Is there a complete gap above band 2 of a hexagonal lattice with space group P31c?

An atom in the infinite continuum has H = −∇² + V with

V = [sin x − sin y − sin(x − y)] sin z + 0.2 [sin(2x − y + 2z) − sin(x − 2y − 2z) − sin(x + y − 2z)].

The coordinates are the phases bᵢ·r of the cell's reciprocal basis, so ∇² = ∂x² + ∂x∂y + ∂y² + 0.5∂z², with energies in units of ħ²b₁²/2m. Reciprocal vectors G = (h, j, l) have integer entries, and |G|² = h² + hj + j² + 0.5l². Bound Δ = min E₃(k) − max E₂(k), over the whole Brillouin zone of the primitive cell. Γ is the point k = 0.

Bounds are rounded outwards (lower ones down, upper ones up), and squared distances are rounded up. Percentages and bounds on Δ come from the printed numbers, unless marked “before rounding” or “by slope”.

Term by term V ≥ −(1×3 + 0.2×3) = −3.6, and subdividing the cell proves V ≥ v = −2.83. Treated as separate oscillators (uncertified), the wells give Δ ≈ 1.5.

well at (in units of π) | per primitive cell | V | curvatures κ | quanta √(2κ) | lowest level
(4/3, 2/3, 0.61) | 2 | −2.83 | 1.81, 1.81, 2.00 | 1.90, 1.90, 2.00 | 0.07
(0, 0, 3/4) | 2 | −0.60 | 0.900, 0.900, 1.20 | 1.34, 1.34, 1.55 | 1.52

Symmetry and time reversal leave 1/12 of the zone, a polyhedron with corners A = (0, 0, 1/2), A′ = (0, 0, −1/2), L = (1/2, 0, 1/2), L′ = (1/2, 0, −1/2), H = (1/3, 1/3, 1/2) and H′ = (1/3, 1/3, −1/2), where |k|² ≤ 11/24. Plane waves up to a cutoff give upper bounds. On the rest H(k) ≥ d(G) = (|G| − |k|max)² − 2.83. If every d exceeds 0.5, subtracting Σ V|G⟩⟨G|V/(d − 0.5) over them (Schur) gives a lower matrix, whose levels below 0.5 are lower bounds at every k. Where a coarse search puts the edges, the two matrices give:

G² up to | waves | least d | E₂ at Γ | E₃ at K = (1/3, 1/3, 0)
2 | 23 | (√3 − 0.677)² − 2.83 ≈ −1.7 | ≤ −0.264, no lower bound | ≤ 0.302, no lower bound
4.5 | 73 | (√5 − 0.677)² − 2.83 ≈ −0.4 | ≤ −0.471, no lower bound | ≤ 0.216, no lower bound
7.5 | 157 | (√8 − 0.677)² − 2.83 ≈ 1.8 | [−0.500, −0.485] | [0.191, 0.204]
11.5 | 273 | (√12 − 0.677)² − 2.83 ≈ 4.9 | [−0.48902, −0.48831] | [0.19962, 0.20000]

With 273 waves, the symmetry points and corners show that Δ ≤ 0.2 + 0.49 = 0.69:

k | levels for V = 0 | lower bands, roughly | E₂ | E₃
Γ | 0, 1/2 (×2) | −0.60 | [−0.490, −0.488] | [0.313, 0.315]
A | 1/8 (×2), 9/8 (×14) | −0.55 | [−0.551, −0.549] | [0.441, 0.442]
M = (1/2, 0, 0) | 1/4 (×2), 3/4 (×6) | −0.54 | [−0.512, −0.510] | [0.230, 0.232]
K = (1/3, 1/3, 0) | 1/3 (×3) | −0.52 | [−0.526, −0.524] | [0.199, 0.200]
L | 3/8 (×4) | −0.53 | [−0.527, −0.525] | [0.283, 0.285]
H | 11/24 (×6) | −0.52 | [−0.524, −0.522] | [0.314, 0.316]

In between, use that H(k) − |k|² is affine in k. Cut the domain into eight cells and freeze the two lowest states of each centre. Their top Ritz value is at least E₂ and convex in k, so the corners prove E₂ ≤ −0.288:

corners (worst 6 cells) | top Ritz value there
(1/6, 1/6, 0), L, L′, H′ | −0.446, −0.288, −0.429, −0.409
(1/6, 1/6, 0), L, H, H′ | −0.448, −0.403, −0.429, −0.302
A, A′, (1/4, 0, 0), (1/6, 1/6, 0) | −0.344, −0.344, −0.474, −0.465
(1/4, 0, 0), L, L′, (1/6, 1/6, 0) | −0.473, −0.367, −0.367, −0.464
(1/6, 1/6, 0), A′, L′, H′ | −0.409, −0.420, −0.461, −0.429
A, L, H, (1/6, 1/6, 0) | −0.420, −0.461, −0.429, −0.409

For E₃, cut the domain afresh, and in each cell add to the lower matrix a large multiple of the projector on the centre's two lowest states. That has rank two, so the least eigenvalue μ is still at most E₃. For any point c, μ − |k − c|² is concave in k, so its least value at the corners bounds the whole cell. With rounded entries this gives E₃ ≥ 0.080:

corners (worst 6 cells) | μ there | c | squared distance to c | least difference
(1/4, 0, 0), L, L′, (1/6, 1/6, 0) | 0.320, 0.205, 0.205, 0.293 | (0.5, 0, 0) | 0.063, 0.125, 0.125, 0.084 | 0.080
(1/6, 1/6, 0), L, L′, H′ | 0.279, 0.208, 0.246, 0.276 | (0.45, 0.11, 0.04) | 0.069, 0.115, 0.155, 0.184 | 0.091
(1/6, 1/6, 0), L, H, H′ | 0.276, 0.246, 0.292, 0.257 | (0.42, 0.16, 0.01) | 0.063, 0.140, 0.143, 0.153 | 0.104
A, A′, (1/4, 0, 0), (1/6, 1/6, 0) | 0.286, 0.286, 0.325, 0.293 | (0, 0, 0) | 0.125, 0.125, 0.063, 0.084 | 0.161
(1/4, 0, 0), A′, L′, (1/6, 1/6, 0) | 0.328, 0.388, 0.194, 0.299 | (0.42, 0.04, −0.38) | 0.110, 0.202, 0.012, 0.121 | 0.178
A, L, (1/4, 0, 0), (1/6, 1/6, 0) | 0.388, 0.194, 0.328, 0.299 | (0.42, 0.04, 0.38) | 0.202, 0.012, 0.110, 0.121 | 0.178

Conversely, E₂ ≥ −0.48902 at Γ and E₃ ≤ 0.2000 at K = (1/3, 1/3, 0), so Δ ≤ 0.68902. The slack is the distance to that, as a share of its size. Now bisect the worst cell repeatedly, each half keeping its parent's bound if that is better. Here the corner values and distances aren't rounded. For comparison, the last column uses only that √(E + 2.83) has slope at most 1 in k, with at least as many cells.

cells | max E₂ ≤ | min E₃ ≥ | Δ ≥ | slack | time | Δ ≥, by slope
3 + 3 | −0.082 | −0.062 | 0.020 | 97% | 0.5 s | −3.064
8 + 8 | −0.288 | 0.080 | 0.368 | 47% | 1.8 s | −2.265
40 + 40 | −0.433 | 0.196 | 0.629 | 8.7% | 11 s | −0.874
200 + 200 | −0.4799 | 0.1996 | 0.6795 | 1.4% | 52 s | −0.136
800 + 200 | −0.4880 | 0.1996 | 0.6876 | 0.21% | 80 s | 0.216

So 0.6876 ≤ Δ ≤ 0.68902, and the gap is complete. Before rounding, the cutoff's uncertainty in the two levels behind the upper bound makes up 77% of this interval. Discarding the cells whose bounds rule them out puts the minimum within 0.045 of K = (1/3, 1/3, 0), up to symmetry. The oscillator estimate is about 2.2 times the gap.

The same proof at other depths gives:

V scaled by | max E₂ | min E₃ | Δ
0.25 | [0.412, 0.443] | [0.325, 0.327] | [−0.118, −0.085]
0.5 | [0.170, 0.187] | [0.303, 0.305] | [0.116, 0.135]
0.75 | [−0.137, −0.127] | [0.261, 0.264] | [0.388, 0.401]
1 | [−0.48902, −0.4880] | [0.1996, 0.2000] | [0.6876, 0.68902]

The gap opens between 0.25 and 0.5 times this depth.